Klein–Gordon levels of a kaon bound to a uniformly charged W nucleus, from both sides

In the continuum in three dimensions (ħ = c = 1, unit mass), (E − V)²ψ = (1 − ∇²)ψ with V = −0.54(3 − r²/289)/34 for r < 17 and −0.54/r beyond. This models a fixed nucleus with Z = 74, with rounded parameters and no other forces, and mc² is taken as 493.7 MeV. Bound the lowest positive E for ℓ = 0, ℓ = 1 and ℓ = 2. Errors are relative to the binding energy 1 − E.

Bounds are rounded outwards (lower ones down, upper ones up). Errors come from the printed numbers.

In each sector, and for any φ(r), completing a square gives 1 − ∇² ≥ M = 1 + φ′ + (2ℓ + 2)φ/r − φ². A solution needs (E − V)² ≥ M somewhere, and V ≤ 0, so E ≥ inf L with L = V + √M. From above, a trial energy E < 1 is at or above the level once ⟨(E − V)²⟩ ≥ 1 + ⟨p²⟩ in some state, so any reduced radial function u gives E ≤ ⟨V⟩ + √(1 + ⟨p²⟩ − ⟨V²⟩ + ⟨V⟩²). From a simple start, and with coefficients from convex optimization, each step adds the term that does best and can be rounded and proved in interval arithmetic, with near ties going to the shorter formula. A few of the others, picked by rank, are compared with it, using unrounded and uncertified optima. The tables give L at a few radii, the lower bound's error, and the time to round and prove it. Errors are measured from the middle of a validated node count's interval.

Take ℓ = 0. A point nucleus gives no bound, since 0.54 > 0.5.
1. With φ = 0.1, M = 0.2/r + 0.99 and L ≥ 0.9628, tightest at r ≈ 9.7.
2. Adding r e^(−0.02r) removes 81% of the error. That gain would be 98% as large with r/√(400 + r²) and 38% with e^(−0.2r). The constant drops out. With φ = 0.0125r e^(−0.02r), M = 1 + 0.0375e^(−0.02r) − 0.00025r e^(−0.02r) − 0.00015625r²e^(−0.04r) and L ≥ 0.96682, tightest at r ≈ 11.
A node count gives 0.96777280 < E < 0.96777281.
step | L(2) | L(6.3) | L(11) | L(17) | L(30) | error | time
1 | 0.9966 | 0.9653 | 0.9631 | 0.9691 | 0.9803 | 15% | 30 ms
2 | 0.96991 | 0.96787 | 0.96683 | 0.96863 | 0.96897 | 3.0% | 50 ms
u = r e^(−0.12r) has ⟨p²⟩ = 9/625 = 0.0144, ⟨V⟩ ≈ −0.03799 and ⟨V²⟩ ≈ 0.00151, so the root is about 1.00714 and E ≤ 0.9692 (4.4%). u = r e^(−0.328√(r² + 900)) has ⟨p²⟩ ≈ 0.01456511, ⟨V⟩ ≈ −0.03945965 and ⟨V²⟩ ≈ 0.00159665, so the root is about 1.00723658 and E ≤ 0.9677770 (0.013%). The Schrödinger level, near 0.9678187 with its rest mass, is too high by about 0.14%.

Take ℓ = 1. As V ≥ −0.54/r, N = ½ + √(2.25 − 0.2916) ≈ 1.89943 gives E ≥ N/√(N² + 0.2916) ≥ 0.9618 (68%).
1. With φ = 0.15, M = 0.6/r + 0.9775 and L ≥ 0.9732, tightest at r ≈ 14.
2. Adding r e^(−0.2r) removes 91% of the error. That gain would be 73% as large with r/√(400 + r²). With φ = 0.196 − 0.0697r e^(−0.2r), M = 0.784/r + 0.961584 − 0.3485e^(−0.2r) + 0.0412624r e^(−0.2r) − 0.00485809r²e^(−0.4r) and L ≥ 0.97693, tightest at r ≈ 6.6, 15 and 30.
A node count gives 0.9772839 < E < 0.9772840.
step | L(5) | L(10) | L(16) | L(22) | L(30) | error | time
1 | 1.0013 | 0.9764 | 0.9739 | 0.9778 | 0.9807 | 18% | 20 ms
2 | 0.97825 | 0.97754 | 0.97698 | 0.97732 | 0.97693 | 1.6% | 70 ms
u = r² e^(−0.14r) has ⟨p²⟩ = 0.0196, ⟨V⟩ ≈ −0.031677 and ⟨V²⟩ ≈ 0.001087, so the root is about 1.009711 and E ≤ 0.97804 (3.3%). u = r² e^(−0.269√(r² + 625)) has ⟨p²⟩ ≈ 0.0212395, ⟨V⟩ ≈ −0.0332375 and ⟨V²⟩ ≈ 0.0011619, so the root is about 1.0105357 and E ≤ 0.977299 (0.066%).

Take ℓ = 2. As V ≥ −0.54/r, N = ½ + √(6.25 − 0.2916) ≈ 2.94098 gives E ≥ N/√(N² + 0.2916) ≥ 0.9835 (12%).
1. With φ = 0.18, M = 1.08/r + 0.9676 and L ≥ 0.9836, tightest at r = ∞.
2. Adding r e^(−0.2r) removes 71% of the error. That gain would be 49% as large with e^(−0.2r). With φ = 0.171 − 0.05r e^(−0.2r), M = 1.026/r + 0.970759 − 0.35e^(−0.2r) + 0.0271r e^(−0.2r) − 0.0025r²e^(−0.4r) and L ≥ 0.9848, tightest at r ≈ 15 and 42.
3. Adding r/√(400 + r²) removes 50% of the error. That gain would be 99% as large with e^(−0.05r). With φ = 0.3 − 0.1r e^(−0.2r) − 0.158r/√(400 + r²), M = 1.8/r + 0.91 − 0.7e^(−0.2r) + 0.08r e^(−0.2r) − 0.01r²e^(−0.4r) − 1.106/√(400 + r²) + 0.0948r/√(400 + r²) − 0.0316r²e^(−0.2r)/√(400 + r²) − 0.024964r²/(400 + r²) + 0.158r²/(400 + r²)^(3/2) and L ≥ 0.98505, tightest at r ≈ 8.4, 15 and 29.
A node count gives 0.98529774 < E < 0.98529775.
step | L(9) | L(15) | L(22) | L(31) | L(40) | error | time
1 | 0.9997 | 0.9843 | 0.9838 | 0.9838 | 0.9838 | 12% | 20 ms
2 | 0.98719 | 0.98481 | 0.98552 | 0.98500 | 0.98483 | 3.4% | 70 ms
3 | 0.98509 | 0.98505 | 0.98539 | 0.98510 | 0.98569 | 1.7% | 0.1 s
u = r³ e^(−0.15r) has ⟨p²⟩ = 9/400 = 0.0225, ⟨V⟩ ≈ −0.025634 and ⟨V²⟩ ≈ 0.000729, so the root is about 1.011152 and E ≤ 0.98552 (1.5%). u = r^3.97 e^(−0.197r) has ⟨p²⟩ ≈ 0.02249507, ⟨V⟩ ≈ −0.02585086 and ⟨V²⟩ ≈ 0.00072829, so the root is about 1.01115530 and E ≤ 0.9853045 (0.046%).

Without the node counts, the best bounds above put the steps from one of these levels to the next between 4.51 and 5.18 MeV, and between 3.82 and 4.14 MeV.